Temple's bound for an excited level of H₆⁵⁺ as a piece of the triangular lattice

Nuclei 1–6, each of charge 1, are fixed in the xy plane at (0,0), (2,0), (3,1), (5,1), (7,1) and (8,2), with x in units of 0.6 and y in units of 0.6√3. An electron in ℝ³, at distances r₁, …, r₆ from them, has H = −½Δ − 1/r₁ − … − 1/r₆ in atomic units. We enclose the lowest level E that transforms like z under Cs, about the centroid, from a trial function's mean ⟨H⟩ and variance σ².

Bounds are rounded outwards (lower ones down, upper ones up), and gaps come from the printed numbers. Each basis's ⟨H⟩ and Eckart's numerator are rounded up, and ρ and Eckart's denominator down.

The point group is Cs, and no two sites are equivalent. The distances, which the sums use unrounded, are
site | to 1 | to 2 | to 3 | to 4 | to 5 | to 6 | others' charge/distance, summed
1 | 0 | 1.2 | 2.08 | 3.17 | 4.33 | 5.23 | 2.05
2 | 1.2 | 0 | 1.2 | 2.08 | 3.17 | 4.16 | 2.70
3 | 2.08 | 1.2 | 0 | 1.2 | 2.4 | 3.17 | 2.88
4 | 3.17 | 2.08 | 1.2 | 0 | 1.2 | 2.08 | 2.94
5 | 4.33 | 3.17 | 2.4 | 1.2 | 0 | 1.2 | 2.63
6 | 5.23 | 4.16 | 3.17 | 2.08 | 1.2 | 0 | 2.06

All trial functions below have E's symmetry. If ρ is at most the next level of that symmetry, then ⟨(H−E)(H−ρ)⟩ ≥ 0, so E ≥ ⟨H⟩ − σ²/(ρ − ⟨H⟩) once ⟨H⟩ < ρ. Birman–Schwinger with N Sturmian shells on each of the 6 sites and a bounded tail certifies these floors under the first three such levels:
N | lowest | second | third | time
2 | −2.67 | −2.53 | −2.36 | 60 ms
4 | −2.07 | −1.75 | −1.43 | 40 ms
6 | −2.02 | −1.64 | −1.33 | 0.1 s
8 | −2.01 | −1.63 | −1.33 | 0.4 s
11 | −2.006 | −1.619 | −1.323 | 3.2 s
So take ρ = −1.62.

Now give each site Gaussians with exponents 0.02×2.5ʲ, j = 0–16 for p, 0–7 for d and 2–5 for f, and keep their combinations of that symmetry; the interval integrals take 38 s. Temple uses the Ritz vector, and Lehmann's bound is Temple's maximized over the basis, which grows in j or in angular momentum, whichever gives the smaller σ². The split is the percentage of σ² within 0.08 of a site, from 0.08 to 0.8, and beyond 0.8 (uncertified).
basis | size | ⟨H⟩ | σ² ≤ | split | Temple | Lehmann | its gap/(−E)
p, j≤4 | 30 | −2.0000 | 0.0329 | 1/69/30 | −2.087 | −2.082 | 4.1%
p, j≤6 | 42 | −2.0026 | 0.00911 | 3/42/55 | −2.027 | −2.026 | 1.2%
pd, j≤6 | 126 | −2.00485 | 0.00253 | 11/70/19 | −2.0115 | −2.0113 | 0.32%
pd, j≤8 | 150 | −2.00487 | 0.000766 | 11/30/59 | −2.0069 | −2.0067 | 0.091%
pdf, j≤8 | 222 | −2.004957 | 0.000178 | 56/28/16 | −2.00542 | −2.00540 | 0.022%
pdf, j≤11 | 240 | −2.0049580 | 3.97×10⁻⁵ | 6/24/70 | −2.005062 | −2.005045 | 0.0043%
pdf, j≤16 | 270 | −2.0049580 | 3.79×10⁻⁵ | 2/25/73 | −2.005057 | −2.005039 | 0.0040%
In the last row Temple's bound is 3.79×10⁻⁵/0.385 ≈ 9.8×10⁻⁵ under ⟨H⟩, and beats the Sturmian floor −2.006.

Raising the top exponent from 31 to 477 divides σ² by 4.5 and lifts Temple's bound by 0.00036, while the unrounded ⟨H⟩ moves by 3×10⁻⁷.

Leaving out some of the 270 functions moves the two unrounded bounds as follows:
left out | ⟨H⟩ rises by | Lehmann falls by
j>8 | 2.9×10⁻⁷ | 0.00036
exponents up to 0.05 | 3.1×10⁻⁶ | 2.4×10⁻⁵
d | 0.00016 | 0.0021
f | 8.5×10⁻⁵ | 0.0012
those on {1} | 5.9×10⁻⁵ | 0.00036
those on {2} | 0.00048 | 0.0014
those on {3} | 0.00064 | 0.0066
those on {4} | 0.00093 | 0.0089
those on {5} | 0.00021 | 0.00099
those on {6} | 8.0×10⁻⁵ | 0.00037

The second level's floor from N = 2, −2.53, is under E itself and can't serve as ρ. With ρ = −1.75 from N = 4, Temple's last gap would be 0.00015 in place of 9.8×10⁻⁵. Lehmann's method with two levels under ρ = −1.33 gives E ≥ −2.005004. Its floor for the second level of this symmetry, with the second Ritz value, puts that level in [−1.61788, −1.61774], which is [0.38707, 0.38727] above E. By Eckart's inequality, at most (⟨H⟩ − E)/(ρ − E) ≤ 4.6×10⁻⁵/0.385 ≤ 0.00012 of the last Ritz vector's squared norm lies outside the true state. Altogether −2.005004 ≤ E ≤ −2.004958.